Anticommutation bounds for Ising bonds with mixed axes in a field on a 9-site fragment of the face-centred cubic lattice

With Pauli matrices X, Y, Z on 9 sites, H is the sum of
−XᵢXⱼ on i–j = 1–3, 2–3, 4–5, 7–8, 7–9
−3ZᵢZⱼ on i–j = 1–2, 3–5, 5–6, 5–7, 8–9
−2Zᵢ on every site
Bound its lowest eigenvalue E₀.

Bounds, including those on the stars' eigenvalues, are rounded outwards (lower ones down, upper ones up). Percentages come from the printed bounds.

The 19 terms alone give E₀ ≥ −5×1 − 5×3 − 9×2 = −38. If strings P anticommute in pairs, (Σ cP)² = Σ c². Split H into such groups, and add up their minima:
  −X₁X₃ − 3Z₃Z₅ ≥ −√10
  −X₂X₃ − 3Z₁Z₂ ≥ −√10
  −X₄X₅ − 3Z₅Z₆ ≥ −√10
  −X₇X₈ − 3Z₅Z₇ ≥ −√10
  −X₇X₉ − 3Z₈Z₉ ≥ −√10
  the 9 terms left, one by one, ≥ −18
So E₀ ≥ −5×√10 − 9×2 ≥ −33.812.

Halving some terms between two groups does better:
  −0.5X₁X₃ − 3Z₃Z₅ ≥ −√9.25
  −0.5X₁X₃ − 2Z₁ ≥ −√4.25
  −0.5X₂X₃ − 3Z₁Z₂ ≥ −√9.25
  −0.5X₂X₃ − 2Z₂ ≥ −√4.25
  −0.5X₄X₅ − 3Z₅Z₆ ≥ −√9.25
  −0.5X₄X₅ − 2Z₄ ≥ −√4.25
  −0.5X₇X₈ − 3Z₈Z₉ ≥ −√9.25
  −0.5X₇X₈ − 2Z₈ ≥ −√4.25
  −0.5X₇X₉ − 3Z₅Z₇ ≥ −√9.25
  −0.5X₇X₉ − 2Z₇ ≥ −√4.25
  the 4 terms left, one by one, ≥ −8
So E₀ ≥ −5×√9.25 − 5×√4.25 − 4×2 ≥ −33.515.

Or split H into stars, each with the field on a site and half of each of its bonds. Their lowest eigenvalues are at least −3.536 for {1,2,8,9}, −3.641 for {3,7}, −2.062 for {4}, −6.52 for {5} and −3.5 for {6}, so E₀ ≥ −33.508.

From above, take a stabilizer state with Z₁ = Z₂ = Z₃ = Z₄ = Z₅ = Z₆ = Z₇ = Z₈ = Z₉ = +1. Then Z₁Z₂ = Z₁·Z₂ = +1, Z₃Z₅ = Z₃·Z₅ = +1, Z₅Z₆ = Z₅·Z₆ = +1, Z₅Z₇ = Z₅·Z₇ = +1 and Z₈Z₉ = Z₈·Z₉ = +1. The other 5 terms average 0, as each anticommutes with one of these (X₁X₃ with Z₁, X₂X₃ with Z₂, X₄X₅ with Z₄, X₇X₈ with Z₇, X₇X₉ with Z₇). So E₀ ≤ −5×3 − 9×2 = −33.

Diagonalization certifies −33.24012 ≤ E₀ ≤ −33.24011. Relative to that upper bound, the groups are 0.83% off, the stars 0.81% and the stabilizer state 0.72%. A moment bound minimizes ⟨H⟩ requiring only ⟨O†O⟩ ≥ 0, for O in the span of 1 and:
  the 27 single Paulis (25 moments after symmetry): E₀ ≥ −33.574, 1.0% off
  the 19 terms, knowing only which anticommute (Lovász): E₀ ≥ −33.403, 0.49% off
  the terms, with their true products (54 moments): E₀ ≥ −33.323, 0.25% off
  + all strings on a site or bond (141 moments): E₀ ≥ −33.2402, <0.001% off
  + products of touching terms (185 moments, 0.1 s): E₀ ≥ −33.2402, <0.001% off
  + products of any two terms (503 moments, 1 s): E₀ ≥ −33.2402, <0.001% off

Uncertified means of each type of term:
term | Lovász | last relaxation | a ground state
XX | 0.159 | 0.097 | 0.097
ZZ | 0.987 | 0.990 | 0.990
Z | 0.988 | 0.995 | 0.995